A particle in a polyiamond of 26 triangles

·· ·· ▲A ▼B ·· ·· ▲C ·· ··
▼D ▲E ▼F ▲G ▼H ▲I ▼J ▲K ▼L
▲M ▼N ▲O ▼P ▲Q ▼R ▲S ▼T ▲U
▼V ▲W ▼X ·· ▼Y ·· ▼Z ·· ··

These equilateral triangles of side 1 are joined along their common edges. Bound the lowest eigenvalue λ₁ of the continuum −∇² with hard walls. Then enclose the next levels.

Bounds are rounded outwards (lower ones down, upper ones up), and the tabulated levels μ are rounded down. Gaps and ratios come from the printed bounds.

The area is 13√3/2, so Faber–Krahn gives λ₁ ≥ 1.613. Along the three lattice directions, chord lengths ℓ are at most (5, 4, 3) in E, F and N; (5, 3, 3) in G, H, I, J, K, O, P, Q, R, S and T; (5, 4, 2) in M. Each chord costs at least π²/ℓ², |∇ψ|² is 2/3 of the three squared derivatives' sum, and no triangle, listed or not, has a smaller Σ1/ℓ² than the first, so λ₁ ≥ (2π²/3)(1/25 + 1/16 + 1/9) ≥ 1.405.

Crouzeix–Raviart functions are linear on each triangle and match only at edge midpoints. Their lowest level μ obeys μu = 16u − 4s, where s sums u over the other edges of an edge's two triangles. By Collatz–Wielandt, the largest s/u for any positive u on the 29 inner edges bounds μ from below:

edge | u | s | s/u ≤
AB | 11 | 38 | 3.455
AF | 38 | 11 + 54 + 67 = 132 | 3.474
CJ | 31 | 60 + 46 = 106 | 3.420
DE | 31 | 54 + 52 = 106 | 3.420
EF | 54 | 38 + 31 + 52 + 67 = 188 | 3.482
EN | 52 | 31 + 54 + 36 + 60 = 181 | 3.481
FG | 67 | 38 + 54 + 59 + 82 = 233 | 3.478
GH | 59 | 67 + 82 + 56 = 205 | 3.475
GP | 82 | 67 + 59 + 77 + 82 = 285 | 3.476
HI | 56 | 59 + 60 + 76 = 195 | 3.483
IJ | 60 | 31 + 56 + 76 + 46 = 209 | 3.484
IR | 76 | 56 + 60 + 79 + 69 = 264 | 3.474
JK | 46 | 31 + 60 + 26 + 43 = 160 | 3.479
KL | 26 | 46 + 43 = 89 | 3.424
KT | 43 | 46 + 26 + 50 + 27 = 149 | 3.466
MN | 36 | 52 + 13 + 60 = 125 | 3.473
MV | 13 | 36 + 9 = 45 | 3.462
NO | 60 | 52 + 36 + 77 + 44 = 209 | 3.484
OP | 77 | 82 + 60 + 44 + 82 = 268 | 3.481
OX | 44 | 60 + 77 + 16 = 153 | 3.478
PQ | 82 | 82 + 77 + 79 + 47 = 285 | 3.476
QR | 79 | 76 + 82 + 47 + 69 = 274 | 3.469
QY | 47 | 82 + 79 = 161 | 3.426
RS | 69 | 76 + 79 + 50 + 35 = 240 | 3.479
ST | 50 | 43 + 69 + 35 + 27 = 174 | 3.480
SZ | 35 | 69 + 50 = 119 | 3.400
TU | 27 | 43 + 50 = 93 | 3.445
VW | 9 | 13 + 16 = 29 | 3.223
WX | 16 | 44 + 9 = 53 | 3.313

So μ ≥ 16 − 4×209/60 = 31/15, from IJ and NO. Liu's bound 1/λ₁ ≤ 1/μ + (0.1893h)² allows for what such functions miss on triangles of side h. With h = 1 it gives λ₁ ≥ 1.924. From above, take a continuous piecewise linear ψ with these values on the lattice with h = 1/2, where dots lie on the wall:

             ·   ·   ·       ·
           ·   1   ·       ·   ·
 ·   ·   ·   5   ·   ·   ·   4   ·   ·   ·
   ·   5  11  14  14  13  11   8   3   ·
     ·  12  18  20  19  17  13   7   ·
   ·   9  15  16  16  14  12   8   3   ·
 ·   5  10   9   ·   6   ·   4   ·   ·   ·
   ·   4   5   ·   ·   ·   ·   ·
     ·   ·   ·       ·       ·

With Σψ² = 4209 and Σψψ′ = 10203 over neighbouring pairs, λ₁ ≤ 32(12627 − 10203)/(12627 + 10203) ≤ 3.398. On finer meshes, the same two methods give:

h | edges | μ | lower | upper | gap/upper | time
1/2 | 136 | 2.5889 | 2.530 | 3.390 | 25% | 8 ms
1/4 | 584 | 2.7834 | 2.766 | 3.079 | 10% | 20 ms
1/8 | 2416 | 2.8617 | 2.857 | 2.977 | 4.0% | 40 ms
1/16 | 9824 | 2.8935 | 2.892 | 2.940 | 1.6% | 0.5 s (also bounding λ₂ to λ₉)

The finest mesh also proves λ₂ ≥ ρ = 4.22. For a normalized trial state u of energy Λ < ρ and a field σ with div σ = −Λu, let η² = ∫|σ − ∇u|². Lehmann–Goerisch gives 1/λ₁ ≤ 1/Λ + ρη²/(Λ²(ρ − Λ)).

degree | triangles | η² | lower | upper Λ | gap/upper | time
2 | 104 | 0.089 | 2.70 | 2.98 | 9.4% | 10 ms
4 | 104 | 0.0225 | 2.858 | 2.930 | 2.5% | 20 ms
2 | 276, graded | 0.013 | 2.886 | 2.928 | 1.4% | 20 ms
4 | 448, graded | 0.000106 | 2.91575 | 2.91610 | 0.012% | 50 ms

With λ₆ ≥ 11.4 and five trial states of degree 4, the matrix form of the same bound gives:

level | Liu, h = 1/16 | lower | upper | upper over λ₁'s
2 | 4.224 | 4.24477 | 4.24499 | 1.46
3 | 6.714 | 6.73526 | 6.73551 | 2.31
4 | 8.182 | 8.2332 | 8.2346 | 2.82
5 | 10.50 | 10.5723 | 10.5788 | 3.63